The 1sσ level of AlN¹⁹⁺ at R = 0.08 bohr

An electron in ℝ³ has H = −½Δ − 13/r_A − 7/r_B in atomic units, with A and B fixed 0.08 apart. In ξ = (r_A+r_B)/0.08 and η = (r_B−r_A)/0.08, 1sσ has axial angular momentum m = 0, no node in ξ and no node in η. We enclose the 1sσ eigenvalue E.

Bounds are rounded outwards (lower ones down, upper ones up). Gaps and percentages come from the printed numbers, unless stated otherwise.

At R = 0 the level is the 1s state of charge 20, at −200. At large R, 1sσ becomes A's n = 1 parabolic state with n₁ = 0, n₂ = 0, at −169/2.

With E = −(625/2)p², 2r_Ar_B(H−E) splits into
X = −∂(ξ²−1)∂ + p²(ξ²−1) − 1.6ξ on ξ > 1 and Y = −∂(1−η²)∂ + p²(1−η²) − 0.48η on |η| < 1.
Let α be X's lowest eigenvalue, and β Y's lowest. Both grow with p, and they cancel at the p of 1sσ. So any p and λ with α ≥ λ ≥ −β prove E ≥ −(625/2)p², and the reverse inequalities prove the reverse.

For a lower bound take p = 0.717 and λ = −0.29, and put ν = 1.6/2p = 800/717 and x = 1.434(ξ−1). Expand in Laguerre functions, f = e^(−x/2) Σ cₖLₖ(x). X is the diagonal 2.868(k+1/2) − ν(ν−1) − 1.6, plus D†D with D = x d/dx + x/2 − 83/717. D†D is a sum of squares that link neighbouring k. Dropping the squares that reach k ≥ 2 can only lower X + 0.29. It leaves a diagonal tail ≥ 5.73 and this form, exact in the proof and rounded here:
−0.005161c₀² + 2.863c₁² + (0.1158c₀ + c₁)².
Gaussian elimination, here and below on the exact form, gives the pivots 0.00824 (c₀), 2.24 (c₁). Each negative one counts an eigenvalue under λ, and with no negative pivot, α ≥ −0.29.

On series Σ (2l+1)uₗPₗ(η) of Legendre polynomials, Y − 0.29 has the form Σ [(2l+1)(l²+l−0.77)uₗ² + 0.48(l+1)(uₗ−uₗ₊₁)² + 0.514089(l+1)(l+2)(uₗ−uₗ₊₂)²/(2l+3)]. Dropping the squares that reach l ≥ 4 leaves a tail ≥ 19.23 and this symmetric 4×4 band matrix:
l | diagonal | to l+1 | to l+2 | pivot
0 | 0.05273 | −0.48 | −0.3427 | 0.0527
1 | 5.747 | −0.96 | −0.6169 | 1.38
2 | 28.89 | −1.44 | – | 14.6
3 | 80.67 | – | – | 79.7
With no negative pivot, β ≥ 0.29 and E ≥ −(625/2)(0.717)² ≥ −160.7.

For an upper bound keep every square, but set the coefficients with k ≥ 2 or l ≥ 4 to zero, which can only raise α and β. At p = 0.712, λ = −0.3 and ν = 100/89, X + 0.3 gives
−0.01487c₀² + 2.833c₁² + (0.1236c₀ + c₁)² + (−0.8764c₁)²,
which is about −0.18 at (c₀, c₁) = (20, −1), so α < −0.3. Y − 0.3 gives Σ [(2l+1)(l²+l−0.78)uₗ² + 0.48(l+1)(uₗ−uₗ₊₁)² + 0.506944(l+1)(l+2)(uₗ−uₗ₊₂)²/(2l+3)], which is about −0.095 at (u₀, u₁, u₂, u₃) = (10, 1, 0, 0). So β < 0.3 and E < −158.4.

Keeping N Laguerre and L Legendre terms, and tuning p, gives these bounds on E. The spreads are the distances between the two bounds on α, and on β, at the true p.
N | L | α spread | β spread | lower | upper | gap/(−E) | time
0 | 0 | – | – | −293 | none | – | 6 ms
2 | 2 | 0.0006 | 0.3 | −207 | −158 | 31% | 6 ms
2 | 4 | 0.0006 | 0.0002 | −159.582 | −159.502 | 0.050% | 5 ms
3 | 6 | 6×10⁻⁵ | 9×10⁻⁹ | −159.5256 | −159.5191 | 0.0041% | 7 ms
4 | 6 | 1×10⁻⁵ | 9×10⁻⁹ | −159.52192 | −159.52094 | 0.00061% | 7 ms
5 | 6 | 2×10⁻⁶ | 9×10⁻⁹ | −159.52141 | −159.52121 | 0.00013% | 5 ms
6 | 6 | 4×10⁻⁷ | 9×10⁻⁹ | −159.521316 | −159.521271 | 2.8×10⁻⁵% | 7 ms
8 | 6 | 3×10⁻⁸ | 9×10⁻⁹ | −159.5212909 | −159.5212868 | 2.6×10⁻⁶% | 6 ms
The first row, with no squares, solves 2p + 0.8/p − 0.64/p² = 2.08. With long cuts but one whole group of squares omitted, the bound is −208 without 0.48(1−η) (30% too low), −206 without p²(1−η²) (29% too low) and −160.6 without D†D (0.68% too low).

Uncertified, the eigenfunctions of X and Y for 1sσ have ⟨ξ⟩ = 1.739, ⟨ξ²⟩ = 3.560, ⟨η⟩ = 0.173 and ⟨η²⟩ = 0.358. So ⟨1/r_A⟩ = 25(1.739 + 0.173)/(3.560 − 0.358) = 14.9, ⟨1/r_B⟩ = 25(1.739 − 0.173)/(3.560 − 0.358) = 12.2. Their unrounded values give ⟨−½Δ⟩ = 120 and, by the virial theorem, dE/dR = 492.

Stretching AlN¹⁹⁺ in 1sσ, cuts that reach a gap of 0.01% before rounding give:
R | p | N | L | E
0.04 | 0.38 | 3 | 4 | [−181.84, −181.82]
0.08 | 0.71 | 3 | 5 | [−159.53, −159.51]
0.12 | 1.0 | 3 | 5 | [−142.59, −142.57]
0.2 | 1.6 | 3 | 6 | [−121.44, −121.43]
0.3 | 2.2 | 3 | 7 | [−108.53, −108.51]
0.6 | 4.2 | 2 | 9 | [−96.203, −96.199]